Weighted clusters for the spin-1/2 ring-exchange model on the Shastry–Sutherland lattice with centred triangles, J = (1, 0.8, 0.5, 0.3), K = 0.2

Spins 1/2 sit on the infinite Shastry–Sutherland lattice with centred triangles. Its 2D cell has eight sites (A1 to A4, B1 to B4), and A2(0,−1) is A2 shifted by (0,−1) cells. Each cell's 22 bonds form four symmetry classes:
class 1, J₁ = 1: A1–A2, A1–A2(0,−1), A1–A3, A1–A3(1,0), A2–A4, A2–A4(1,0), A3–A4, A3–A4(0,−1) (making a connected net)
class 2, J₂ = 0.8: A1–A4, A2–A3(1,1) (making dimers)
class 3, J₃ = 0.5: A1–B3, A2–B1, A3–B2, A4–B4 (spokes, making dimers)
class 4, J₄ = 0.3: A1–B1, A1–B2, A2–B3(0,1), A2–B4(1,0), A3–B3(−1,0), A3–B4(0,−1), A4–B1, A4–B2 (spokes, making squares)
H = Σ J Sᵢ·Sⱼ + K Σ R counts each bond once, with K = 0.2 and ħ = 1. Each cell has a term R on the rings A1–A2(0,−1)–A4(0,−1)–A3 and A1–A2–A4(1,0)–A3(1,0). It is the cyclic permutation of the four spins plus its inverse. Bound the ground-state energy per site, e.

Bounds are rounded outwards (lower ones down, upper ones up). Unless stated otherwise, gaps and percentages come from the printed numbers.

Let c₁, c₂, c₃, c₄ be the means of ⟨S·S⟩ over each class and r that of ⟨R⟩ over the rings. Then e = c₁ + 0.2 c₂ + 0.25 c₃ + 0.3 c₄ + 0.05 r. One bond has S·S = −3/4, 1/4 at total spin 0, 1, with levels −0.75, 0.25 in class 1; −0.6, 0.2 in class 2; −0.375, 0.125 in class 3; −0.225, 0.075 in class 4. R lies between −2 and 2. Term by term, e ≥ −0.75 − (1/4) × 0.6 − (1/2) × 0.375 − 0.225 − (1/4) × 0.4 = −1.4125.

Any state bounds e from above. These repeat a unit along the given cell vectors, perhaps with commuting or disjoint gates on top, so that interval arithmetic can evaluate them on the infinite lattice.
optimized unit | repeated by | e ≤
eight unentangled spins | (1,0) (0,1) | −0.2135
one 16-site cluster | (1,1) (1,−1) | −0.2759
one 16-site cluster joined by two 4-site gates | (1,0) (0,2) | −0.2972

For Anderson's cluster bound, spread one cell's total couplings, 8 for c₁, 1.6 for c₂, 2 for c₃, 2.4 for c₄ and 0.4 for r, over the matching terms in a cluster, to make an operator W. Averaged over its symmetry copies, ⟨W⟩ = 8e in the ground state, so e ≥ λ/8 for its lowest eigenvalue λ. The weights can be tuned, and other terms added with weights that cancel over equivalent places, since neither changes that average. These are five of 30 clusters tried with tuned weights, each the best trade-off of bound and simplicity in its size range, except III, picked as a weaker contrast:
I, a class-4 bond with five of its seven neighbours and one further site: A1, B1, A2, A4, B3, A3(1,0), A2(0,−1), A4(1,0)
II, a triangle with seven of its eleven neighbours: A1, A2, B1, A4, B2, A3, B3, A3(1,0), A2(0,−1), A4(1,0)
III, a class-1 square with eight of its 16 neighbours: A1, A2, A4(1,0), A3(1,0), B1, B3, B2(1,0), B4(1,0), A4, A1(1,0), A2(0,−1), A3(1,1)
IV, A1 with its eight neighbours and four further sites: A1, B3, A4, A2(0,−1), A3(1,0), B4(1,−1), B1, B2, A4(1,−1), A2, A3, A4(1,0), A4(0,−1)
V, a class-2 bond with its ten neighbours and four further sites: A1, A4, B1, B2, A2, A3, B3, B4, A2(−1,0), A2(0,−1), A3(1,0), A3(0,1), A1(−1,0), A1(0,1), A4(1,0), A4(0,−1)

The table has certified lower bounds on e, with the number of free weights in brackets. The gap is from a row's best bound to the best trial state's energy, relative to 0.3097, that state's depth below the infinite-temperature energy 0.0125.
cluster | sites | bonds by class | equal weights | tuned weights | added pair terms | added four-site terms | gap | seconds
I | 8 | 6+2+2+4 | −0.4835 | −0.4337 (10) | −0.4260 (16) | −0.4193 (65) | 39% | 0.3
II | 10 | 8+2+3+6 | −0.4660 | −0.3941 (15) | −0.3866 (28) | not run | 29% | 0.6
III | 12 | 8+4+4+8 | −0.4411 | −0.4098 (2) | −0.4085 (3) | −0.4068 (9) | 35% | 0.7
IV | 13 | 12+2+4+8 | −0.4535 | −0.3775 (11) | −0.3689 (24) | not run | 23% | 2
V | 16 | 16+3+4+8 | −0.4725 | −0.3631 (6) | −0.3582 (14) | not run | 20% | 29
On V, tuned weights close 62% of the gap from −0.4725 and added pair terms 2.8%. The 10 sites of II beat the 12 of III by 0.0202.

Number the sites of V from 1 to 16. Each row's terms share its weight evenly.
for | terms | equal weight | mean in a ground state of that W | tuned weight
c₁ | 1–5, 1–6, 2–5, 2–6 | 2 | −0.026 | 4.32
c₁ | 1–10, 1–11, 2–9, 2–12 | 2 | −0.052 | 2.68
c₁ | 5–14, 5–15, 6–13, 6–16 | 2 | −0.282 | 1.04
c₁ | 9–13, 10–16, 11–15, 12–14 | 2 | −0.562 | −0.04
c₂ | 1–2 | 8/15 | −0.191 | 1.33
c₂ | 9–12, 10–11 | 16/15 | −0.280 | 0.27
c₃ | 1–7, 2–8 | 1 | −0.630 | 0.99
c₃ | 3–5, 4–6 | 1 | −0.516 | 1.01
c₄ | 1–3, 1–4, 2–3, 2–4 | 1.2 | −0.047 | 1.85
c₄ | 7–10, 7–11, 8–9, 8–12 | 1.2 | 0.014 | 0.55
r | 1–5–15–11, 1–10–16–6, 13–9–2–6, 14–5–2–12 | 0.4 | −0.872 | 0.4
Equal weights let c₁ be −0.562 on 9–13 but −0.026 on the equivalent 1–5. Tuning gives these two terms the weights −0.010 and 1.1, and both means become −0.242 in a mixture of the tuned W's lowest states. For total Sᶻ = 0, 1, 2, 3, 4, W's lowest levels are −2.9045, −2.9039, −2.9039, −2.8625, −2.8029, and no other sector goes below the least of them. With these rounded weights, interval Cholesky factorization proves W ≥ −2.9046, so e ≥ −0.3631.

That optimum still tells apart operators that the lattice makes equivalent. Added terms equalize the sets (a), (b) and (c) in turn, each the best of up to four tried, using three of the eight further free weights.
set | added terms | mean just before its turn | weight
(a) | S·S on 1–9, 1–12, 2–10, 2–11 | 0.003 | 0.35
(a) | S·S on 9–14, 10–15, 11–16, 12–13 | −0.092 | −0.35
(b) | S·S on 3–11, 3–12, 4–9, 4–10 | −0.145 | 0.14
(b) | S·S on 7–15, 7–16, 8–13, 8–14 | −0.267 | −0.14
(c) | S·S on 5–6 | 0.101 | 0.07
(c) | S·S on 13–16, 14–15 | 0.035 | −0.07
The eleven earlier weights are now 4.35, 2.83, 0.88, −0.06, 1.35, 0.25, 1.01, 0.99, 1.95, 0.45, 0.4. With this rounding, W ≥ −2.8771, so e ≥ −0.3597, a gain of 0.0034. With unrounded weights, the three steps bring 52%, 41% and 7% of the gain. The table's −0.3582 comes from a separate certificate, with all 14 free weights tuned to seven decimals.

The best lower bound is the table's entry for V with added pair terms, whose certificate isn't printed. So −0.3582 ≤ e ≤ −0.2972, which is 0.0837 to 0.1447 below the unentangled state's −0.2135. Diagonalizing 16 sites with periods (1,1) (1,−1) gives an uncertified −0.3444.
uncertified mean | optimum of cluster V | best trial state | difference × coefficient in e
c₁ | −0.2364 | −0.2977 | −0.0613
c₂ | −0.0207 | 0.1868 | 0.0415
c₃ | −0.2056 | −0.0078 | 0.0495
c₄ | −0.0622 | −0.1154 | −0.0160
r | −0.9514 | −0.0065 | 0.0472
The last column adds up to 0.0609, which differs from cluster V's gap of 0.0610 owing to rounding.

Retuning cluster IV, without added terms, at other values of K gives these bounds, beside some of its uncertified means:
K | e ≥ | r
−0.4 | −0.4463 | 1.28
−0.2 | −0.3878 | 1.04
0 | −0.3471 | 0.41
0.4 | −0.4395 | −1.32
0.6 | −0.5073 | −1.39
1 | −0.6489 | −1.44
Used as a trial state at another K, the original ground state has energy e + (0.25 r)(K − 0.2), which can't be below that row's bound. Since e ≤ −0.2972, K = 1 gives r ≥ (−0.6489 + 0.2972)/0.2 ≥ −1.759 and K = −0.2 gives r ≤ (−0.3878 + 0.2972)/(−0.1) ≤ 0.906.